Conserved strings in an Ising model with transverse fields on some sites on a graph of five sites and seven bonds

Each site has a spin ½ with Pauli matrices X, Y, Z, and a string is a product of these. Find the lowest eigenvalue E₀, and the next, of
  (a) H = −2Z₁Z₂ − 2Z₁Z₃ − 2Z₂Z₃ − 2Z₂Z₄ − 2Z₂Z₅ − 2Z₃Z₄ − 2Z₃Z₅ − 4X₄ − X₅
  (b) H = −Z₁Z₂ − Z₁Z₃ − Z₂Z₃ − Z₂Z₄ − Z₂Z₅ − Z₃Z₄ − Z₃Z₅ − 2X₄
  (c) H = Z₁Z₂ + Z₁Z₃ + 2Z₂Z₃ + Z₂Z₄ + Z₂Z₅ + Z₃Z₄ + Z₃Z₅ − X₂
  (d) H = −Z₁Z₂ − 2Z₁Z₃ − 4Z₂Z₃ − Z₂Z₄ − Z₂Z₅ − 4Z₃Z₄ − 2Z₃Z₅ − 4X₁

Lower bounds are rounded down. Percentages come from the rounded numbers as printed.

(a) A sum Σ aP of mutually anticommuting strings squares to Σ a², so it is at least −√(Σ a²). Splitting the terms into such groups,
  −4X₄ − 2Z₂Z₄ ≥ −√(16 + 4) = −2√5
  −X₅ − 2Z₂Z₅ ≥ −√(1 + 4) = −√5
  −2Z₁Z₂ − 2Z₁Z₃ − 2Z₂Z₃ − 2Z₃Z₄ − 2Z₃Z₅ ≥ −10 (term by term)
and E₀ ≥ −10 − 3√5 ≥ −16.7083.

The independent strings q₁ = Z₁Z₂ and q₂ = Z₁Z₃ commute with each other and with every term, so each can be set to ±1. Since Z₃Z₄ = q₁q₂·Z₂Z₄, Z₃Z₅ = q₁q₂·Z₂Z₅, Z₁Z₂ = q₁, Z₁Z₃ = q₂, Z₂Z₃ = q₁q₂,
  H = −2q₁ − 2q₂ − 2q₁q₂ + (−2 − 2q₁q₂)Z₂Z₄ − 4X₄ + (−2 − 2q₁q₂)Z₂Z₅ − X₅.
Here Z₂Z₄ and X₄ anticommute, and Z₂Z₅ and X₅ anticommute, while the two groups commute. In a sector both groups and their product are traceless, so each gives a square root with either sign.

Each row is a sector. Its lowest level is the constant, if any, minus the length of each vector of coefficients.
q₁ q₂ | constant | coefficients of Z₂Z₄, X₄ | coefficients of Z₂Z₅, X₅ | lowest level
+ + | −6 | (−4, −4) | (−4, −1) | −6 − 4√2 − √17 ≈ −15.780
+ − | 2 | (0, −4) | (0, −1) | −3
− + | 2 | (0, −4) | (0, −1) | −3
− − | 2 | (−4, −4) | (−4, −1) | 2 − 4√2 − √17 ≈ −7.780

Each choice of the q's and of the roots' signs holds two states. So E₀ = −6 − 4√2 − √17 ≈ −15.7800, with two states. The next level is 2 − 4√2 − √17, and the gap is 8. The first bound was 5.9% too low.

(b) Grouping the terms,
  −2X₄ − Z₂Z₄ ≥ −√(4 + 1) = −√5
  −Z₁Z₂ − Z₁Z₃ − Z₂Z₃ − Z₃Z₄ − Z₂Z₅ − Z₃Z₅ ≥ −6 (term by term)
and E₀ ≥ −6 − √5 ≥ −8.2361.

The independent strings q₁ = Z₁Z₂, q₂ = Z₁Z₃ and q₃ = Z₂Z₅ commute with each other and with every term, so each can be set to ±1. Since Z₃Z₄ = q₁q₂·Z₂Z₄, Z₁Z₂ = q₁, Z₁Z₃ = q₂, Z₂Z₃ = q₁q₂, Z₂Z₅ = q₃, Z₃Z₅ = q₁q₂q₃,
  H = −q₁ − q₂ − q₁q₂ − q₃ − q₁q₂q₃ + (−1 − q₁q₂)Z₂Z₄ − 2X₄.
Here Z₂Z₄ and X₄ anticommute. In a sector their sum is traceless, and gives a square root with either sign.

q₁ q₂ q₃ | constant | coefficients of Z₂Z₄, X₄ | lowest level
+ + + | −5 | (−2, −2) | −5 − 2√2 ≈ −7.828
+ + − | −1 | (−2, −2) | −1 − 2√2 ≈ −3.828
+ − + | 1 | (0, −2) | −1
+ − − | 1 | (0, −2) | −1
− + + | 1 | (0, −2) | −1
− + − | 1 | (0, −2) | −1
− − + | −1 | (−2, −2) | −1 − 2√2 ≈ −3.828
− − − | 3 | (−2, −2) | 3 − 2√2 ≈ 0.172

Each choice of the q's and of the roots' signs holds two states. So E₀ = −5 − 2√2 ≈ −7.8284, with two states. The next level is −1 − 2√2, and the gap is 4. The first bound was 5.2% too low.

(c) Grouping the terms,
  −X₂ + 2Z₂Z₃ ≥ −√(1 + 4) = −√5
  Z₁Z₂ + Z₁Z₃ + Z₂Z₄ + Z₃Z₄ + Z₂Z₅ + Z₃Z₅ ≥ −6 (term by term)
and E₀ ≥ −6 − √5 ≥ −8.2361.

The independent strings q₁ = Z₁Z₃, q₂ = Z₁Z₄ and q₃ = Z₁Z₅ commute with each other and with every term, so each can be set to ±1. Since Z₂Z₃ = q₁·Z₁Z₂, Z₂Z₄ = q₂·Z₁Z₂, Z₂Z₅ = q₃·Z₁Z₂, Z₁Z₃ = q₁, Z₃Z₄ = q₁q₂, Z₃Z₅ = q₁q₃,
  H = q₁ + q₁q₂ + q₁q₃ + (1 + 2q₁ + q₂ + q₃)Z₁Z₂ − X₂.
Here Z₁Z₂ and X₂ anticommute. In a sector their sum is traceless, and gives a square root with either sign.

q₁ q₂ q₃ | constant | coefficients of Z₁Z₂, X₂ | lowest level
+ + + | 3 | (5, −1) | 3 − √26 ≈ −2.099
+ + − | 1 | (3, −1) | 1 − √10 ≈ −2.162
+ − + | 1 | (3, −1) | 1 − √10 ≈ −2.162
+ − − | −1 | (1, −1) | −1 − √2 ≈ −2.414
− + + | −3 | (1, −1) | −3 − √2 ≈ −4.414
− + − | −1 | (−1, −1) | −1 − √2 ≈ −2.414
− − + | −1 | (−1, −1) | −1 − √2 ≈ −2.414
− − − | 1 | (−3, −1) | 1 − √10 ≈ −2.162

Each choice of the q's and of the roots' signs holds two states. So E₀ = −3 − √2 ≈ −4.4142, with two states. The next level is −1 − √2, and the gap is 2. The first bound was 87% too low.

(d) Grouping the terms,
  −4X₁ − 2Z₁Z₃ ≥ −√(16 + 4) = −2√5
  −Z₁Z₂ − 4Z₂Z₃ − Z₂Z₄ − 4Z₃Z₄ − Z₂Z₅ − 2Z₃Z₅ ≥ −13 (term by term)
and E₀ ≥ −13 − 2√5 ≥ −17.4722.

The independent strings q₁ = Z₂Z₃, q₂ = Z₂Z₄ and q₃ = Z₂Z₅ commute with each other and with every term, so each can be set to ±1. Since Z₁Z₃ = q₁·Z₁Z₂, Z₂Z₃ = q₁, Z₂Z₄ = q₂, Z₂Z₅ = q₃, Z₃Z₄ = q₁q₂, Z₃Z₅ = q₁q₃,
  H = −4q₁ − q₂ − q₃ − 4q₁q₂ − 2q₁q₃ + (−1 − 2q₁)Z₁Z₂ − 4X₁.
Here Z₁Z₂ and X₁ anticommute. In a sector their sum is traceless, and gives a square root with either sign.

q₁ q₂ q₃ | constant | coefficients of Z₁Z₂, X₁ | lowest level
+ + + | −12 | (−3, −4) | −17
+ + − | −6 | (−3, −4) | −11
+ − + | −2 | (−3, −4) | −7
+ − − | 4 | (−3, −4) | −1
− + + | 8 | (1, −4) | 8 − √17 ≈ 3.877
− + − | 6 | (1, −4) | 6 − √17 ≈ 1.877
− − + | 2 | (1, −4) | 2 − √17 ≈ −2.123
− − − | 0 | (1, −4) | −√17 ≈ −4.123

Each choice of the q's and of the roots' signs holds two states. So E₀ = −17, with two states. The next level is −11, and the gap is 6. The first bound was 2.8% too low.